Slowest relaxation of a stirred mixture of 3 species

N particles react by
2A ⇌ B + C, k = 2 forward, 2 back
A + B ⇌ 2B, k = 1 forward, 1 back
A + B ⇌ 2C, k = 1 forward, 1 back
A + C ⇌ 2B, k = 1 forward, 1 back
at rates k·nn′/N, or k·n(n − 1)/N for like reactants. Bound the master equation's least nonzero decay rate Δ, over all compositions, as N → ∞.

All bounds are rounded outwards (lower ones down, upper ones up). The percentage width comes from the printed bounds.

Write dp/dt = −Hp/N. Detailed balance holds at A:B:C = 1:1:1, so H is similar to a sum of positive terms hᵢⱼ, one for each pair of particles. Two particles: H = [[4,−2], [−4,2]] on AA,BC; H = [[2,0,−2,−2], [0,1,−2,0], [−1,−1,4,0], [−1,0,0,2]] on AB,AC,BB,CC. So a pair term has norm 6.

Upper bounds. The fractions obey a′ = −4a² − 2ab − ac + 2b² + 4bc + c², b′ = 2a² + 2ac − 3b² − 2bc + c², c′ = 2a² + 2ab − ac + b² − 2bc − 2c². Near an equilibrium, linear observables are eigenfunctions up to an error of order 1/√N, so each nonzero eigenvalue x of the linearized dynamics is at least Δ. Its matrix is minus the Jacobian. For example, by composition A:B:C,
1:1:1 has [[11,−6,−5], [−6,8,−2], [−5,−2,7]]/3, x(3x² − 26x + 52) = 0, so Δ ≤ (13 − √13)/3 ≤ 3.13149.

Lower bounds. H² sums products of pair terms that coincide (≥ 0), share one particle (T) or are disjoint (R ≥ 0). If T + tR ≥ κH for n particles and some fixed t, averaging over the n-subsets of N particles gives T + tR(n − 3)/(N − 3) ≥ κH(N − 2)/(n − 2). For large N the left side is at most H², so Δ ≥ κ/(n − 2). For n = 3, κ is the least generalized eigenvalue away from the zero mode. On the class of connected states on which H acts:
AAA,AAB,AAC,ABB,ABC,ACC,BBB,BBC,BCC,CCC: H = [[12,0,0,0,−2,0,0,0,0,0], [0,8,0,−2,0,−2,0,−4,0,0], [0,0,6,−2,0,0,0,0,−4,0], [0,−2,−2,8,0,0,−6,0,−2,0], [−12,0,0,0,5,0,−6,−2,0,−6], [0,−2,0,0,0,4,0,−2,0,0], [0,0,0,−2,−1,0,12,0,0,0], [0,−4,0,0,−1,−2,0,8,0,0], [0,0,−4,−2,0,0,0,0,6,0], [0,0,0,0,−1,0,0,0,0,6]], T = [[96,0,0,0,−22,0,12,4,0,12], [0,48,0,−20,4,−8,12,−36,4,0], [0,0,26,−10,0,0,12,0,−20,0], [0,−20,−10,52,4,2,−84,8,−12,0], [−132,8,0,8,40,0,−72,−14,0,−42], [0,−8,0,2,0,12,0,−6,0,0], [12,4,4,−28,−12,0,102,2,2,6], [12,−36,0,8,−7,−6,6,42,0,0], [0,4,−20,−12,0,0,6,0,26,0], [12,0,0,0,−7,0,6,0,0,24]], 110κ⁹ − 4316κ⁸ + 69556κ⁷ − 594271κ⁶ + 2883687κ⁵ − 7780896κ⁴ + 9967452κ³ − 1856224κ² − 4994624κ − 656256 = 0, κ = −0.4381
That proves nothing.

Lower bounds on Δ as n grows. Knabe's version uses only the n-particle gap ε and the pair term's norm, and the other columns are κ/(n − 2):
n | largest matrix | gap ε of H ≥ | Knabe (ε − 6)/(n − 2) | t = 0 | t = 1 | t = 100 | seconds
3 | 10 | 0.973 | none | fails (≈ −0.44) | fails (≈ −0.44) | fails (≈ −0.44) | 0.01
4 | 15 | 2.56 | none | fails (≈ −0.14) | 0.507 | 1.45 | 0.02
5 | 21 | 4.54 | none | 0.222 | 0.999 | 3.1302 | 0.02
7 | 36 | 9.68 | 0.736 | 0.605 | 1.65 | 3.13086 | 0.02
10 | 66 | 20.93 | 1.86 | 0.732 | 2.44 | 3.13113 | 0.03
15 | 136 | 43.76 | 2.90 | 0.811 | 3.117 | 3.13127 | 0.07
25 | 351 | 75.08 | 3.00 | 0.867 | 3.1234 | 3.13136 | 0.6

So 3.13136 ≤ Δ ≤ 3.13149, a width of 0.0042% of the upper bound. A worst state (uncertified) at n = 25, t = 100 has mean composition 32:34:34%, against 33:33:33% (100% in all before rounding) for the best equilibrium above.